Proving the ground-state spin of a dimer of σ-bonded four-orbital ions with three electrons as the hopping varies

The cluster has eight orbitals and three electrons, with model parameters in eV:
- ion A: orbitals σ, a, b and c at ε = 0, with a, b and c raised by 0.5; U = 1.5, J = 0.3
- ion B: orbitals σ, a, b and c at ε = −2, with a, b and c raised by 0.5; U = 1.5, J = 0.3
Each atom has Σ εᵢnᵢ + U Σ nᵢ↑nᵢ↓, plus Kanamori's (U − 5J/2)nᵢnⱼ − 2J Sᵢ·Sⱼ + J(c†ᵢ↑c†ᵢ↓cⱼ↓cⱼ↑ + h.c.) for each pair of its orbitals. The hopping −t Σσ (c†ᵢσ cⱼσ + h.c.) has t = 1.4 for A(σ)–B(σ).

Let H(λ) be this Hamiltonian with every hopping multiplied by λ. E(S) is the finite model's lowest energy with three electrons and total spin S. Which spin is lowest at each point of 0.2 ≤ λ ≤ 0.6?

Lower bounds are rounded down, intervals where the spin is proved are rounded inwards, and those that contain a crossing outwards. Percentages come from the printed intervals.

Values on a grid prove nothing in between, but each E is a minimum of functions linear in λ, and so is concave. It therefore lies above the chord through any two lower bounds, between their points, and below the straight line ⟨H(λ)⟩ of any one trial state, whose slope is that state's hopping energy per unit λ. The lower bounds below come from verified Cholesky factorizations (the numbers of multiplets are 168 for S = 1/2 and 56 for S = 3/2; 0.1 s in all), and the lines from the lowest state at each point, rounded upwards.

λ | E(1/2) ≥ | line above E(1/2) | E(3/2) ≥ | line above E(3/2)
0.2 | −3.1671 | −2.774 − 1.9649λ | −3.2883 | −3.1276 − 0.8028λ
0.3 | −3.3748 | −2.7237 − 2.1697λ | −3.3801 | −3.0758 − 1.0137λ
0.305 | −3.3856 | −2.7214 − 2.1774λ | −3.3851 | −3.0734 − 1.0217λ
0.6 | −4.0751 | −2.6028 − 2.4535λ | −3.7304 | −2.9719 − 1.264λ

The lines above E(1/2) from λ = 0.305 and 0.6 meet at λ ≈ 0.42955, at a height of −3.6567. The rival chord, under E(3/2), is at −3.5309 there and clears both ends too, so S = 1/2 on that whole interval. Between λ = 0.2 and 0.3, the chord under E(1/2) minus the line −3.1276 − 0.8028λ above E(3/2) goes from 0.12106 to −0.00636, which gives S = 3/2 from 0.2 up to 0.295. The points were chosen one at a time, each near the middle of a long stretch that was still open. Using every interval's chords and the lines from its two ends, they decide this much:

point added | proved | share of the range left open
0.2 and 0.6 | S = 3/2 on (0.2, 0.282); S = 1/2 on (0.342, 0.6) | 15%
0.3 | S = 3/2 on (0.2, 0.3038); S = 1/2 on (0.3055, 0.6) | 0.43%
0.305 | S = 3/2 on (0.2, 0.30448); S = 1/2 on (0.30466, 0.6) | 0.045%

The quartet and the doublet cross somewhere in 0.30448 ≤ λ ≤ 0.30466. At λ = 0.305 their lines' slopes are −1.0217 and −2.1774, so raising λ favours the doublet.